Contact forces on a line: energy bounds for AAABC with masses 4 : 3 : 3

Particles on a continuous line, at zero total momentum, have H = Σpᵢ²/2mᵢ − Σgᵢⱼ δ(xᵢ − xⱼ), with ħ = 1, masses m_A = 4, m_B = 3 and m_C = 3, and couplings g_AA = −1, g_AB = 2, g_AC = 2 and g_BC = −1. Like particles are bosons. Bound the bottom E of the spectrum of AAABC, and test its stability.

Bounds given as decimals are rounded outwards (lower ones down, upper ones up), and decimal values of ε down. Percentages come from the printed numbers.

Pairs. If the kinetic energy is shared out as Σaᵢⱼpᵢⱼ², with pᵢⱼ conjugate to xᵢ − xⱼ, each attractive pair contributes at least −g²/4a. With μ the reduced mass, the naive a = 1/(8μ) drops the pairs' overall motion, and Hall and Post's a = (mᵢ + mⱼ)/(2μΣm) does not. Their optimized version also mixes spectators' momenta into each pᵢⱼ (particles are numbered alphabetically). Percentages are gaps to the best upper bound, relative to its size.
The attractive pairs AB and AC get a = (7/96, 7/96) and E ≥ 3 × (−96/7) + 3 × (−96/7) = −576/7 (398%), or a = (49/432, 49/432) and E ≥ 3 × (−432/49) + 3 × (−432/49) = −2592/49 (220%). With p₁₄ = (p₁ − p₄)/2 − (25/302)(p₂ + p₃) + (15/302)p₅ and p₁₅ = (p₁ − p₅)/2 − (25/302)(p₂ + p₃) + (15/302)p₄, the shares can be a = (0.1838, 0.1838), rounded down, and E ≥ −32.65 (98%).

Orderings. Cut space into the orderings of the particles, and split each contact's g into shares y and y′ for the two orderings that meet there. In one ordering, give the particles numbers u that step up by y from left to right. Completing the squares |∂ᵢΨ + 2mᵢuᵢΨ|², with Σmu shifted to 0, absorbs those shares and leaves the energy ε = −2[Σmu² − (Σmu)²/Σm], so E ≥ min ε. One choice is y = g/2. Another is Barta's, 2mᵢuᵢ = −∂ᵢ ln ψ for ψ = exp(−Σκᵢⱼ|xᵢ − xⱼ|) with κ = μg, and then ε is ψ's local energy. Mirror images are counted together.
Here κ = −2 (AA), 24/7 (AB), 24/7 (AC) and −3/2 (BC).
ordering | ε for y = g/2 | 2mu from ψ | its ε
AAABC | −21/4 | −20/7, −48/7, −76/7, 165/14, 123/14 | −57.65
AAACB | −21/4 | −20/7, −48/7, −76/7, 165/14, 123/14 | −57.65
AABAC | −362/9 | −20/7, −48/7, 69/14, −4, 123/14 | −25.82
AABCA | −365/36 | −20/7, −48/7, 69/14, 27/14, 20/7 | −12.59
AACAB | −362/9 | −20/7, −48/7, 69/14, −4, 123/14 | −25.82
AACBA | −365/36 | −20/7, −48/7, 69/14, 27/14, 20/7 | −12.59
ABAAC | −965/36 | −20/7, −27/14, 0, −4, 123/14 | −16.51
ABACA | −76 | −20/7, −27/14, 0, 27/14, 20/7 | −3.29
ACAAB | −965/36 | −20/7, −27/14, 0, −4, 123/14 | −16.51
BAAAC | −7 | −123/14, 4, 0, −4, 123/14 | −29.73
Halving is limited by ABACA, where u = (0, 1, 2, 3, 4) and E ≥ −2[110 − 36²/18] = −76 (360%). Barta's choice is limited by AAABC, and gives E ≥ −57.65 (249%).

Best shares. Maximizing min ε, with y + y′ ≥ g at each contact, is a convex problem, whose solution is rounded here. The last column compares its multipliers with the orderings' probabilities in the best one-term trial state, each rounded so that they add up to 1.
ordering | y | ε | probability
AAABC | −0.42, −0.5, 2.07, −0.5 | −18.66 | 0.084 / 0.035
AAACB | −0.42, −0.5, 2.07, −0.5 | −18.66 | 0.084 / 0.035
AABAC | −0.5, 1.17, −0.07, 1.11 | −18.81 | 0.099 / 0.083
AABCA | −0.5, 1.54, −0.5, 0.89 | −18.65 | 0.099 / 0.123
AACAB | −0.5, 1.17, −0.07, 1.11 | −18.81 | 0.099 / 0.083
AACBA | −0.5, 1.54, −0.5, 0.89 | −18.65 | 0.099 / 0.123
ABAAC | 0.39, 0.83, −0.5, 1.45 | −18.74 | 0.109 / 0.124
ABACA | 0.55, 0.46, 0.46, 0.55 | −18.87 | 0.106 / 0.186
ACAAB | 0.39, 0.83, −0.5, 1.45 | −18.74 | 0.109 / 0.124
BAAAC | 1.61, −0.5, −0.5, 1.61 | −18.79 | 0.112 / 0.084
So E ≥ −18.87, and with six decimals in y, E ≥ −18.74 (13%, 0.1 s).

Upper bounds. The state exp(−Σ c × gap between neighbours) is continuous if each rate c depends only on the two groups that the gap separates, and an ordering then has weight Π1/c, as does its mirror image.
Barta's ψ has c = 20/7 (A|AABC), 123/14 (B|AAAC), 123/14 (C|AAAB), 68/7 (AA|ABC), 67/14 (AB|AAC), 67/14 (AC|AAB) and 144/7 (BC|AAA), and the weighted mean of its unrounded ε gives E ≤ −13.43. Rates (5.3, 7.9, 7.9, 11, 7.3, 7.3, 17) give −16.23, and a sum of six such terms gives −16.52 (4.5 s).

Result. The same method bounds the fragments, whose energies are the break-up thresholds. For the whole cluster, −18.74 ≤ E ≤ −16.52. The thresholds obey E(AABC) ≥ −12.61, E(AAB) + E(AC) ≥ −9.87, E(AAC) + E(AB) ≥ −9.87 and E(AAAB) ≥ −8.83, and the rest are no lower than the last, so AAABC is stable by at least 3.9.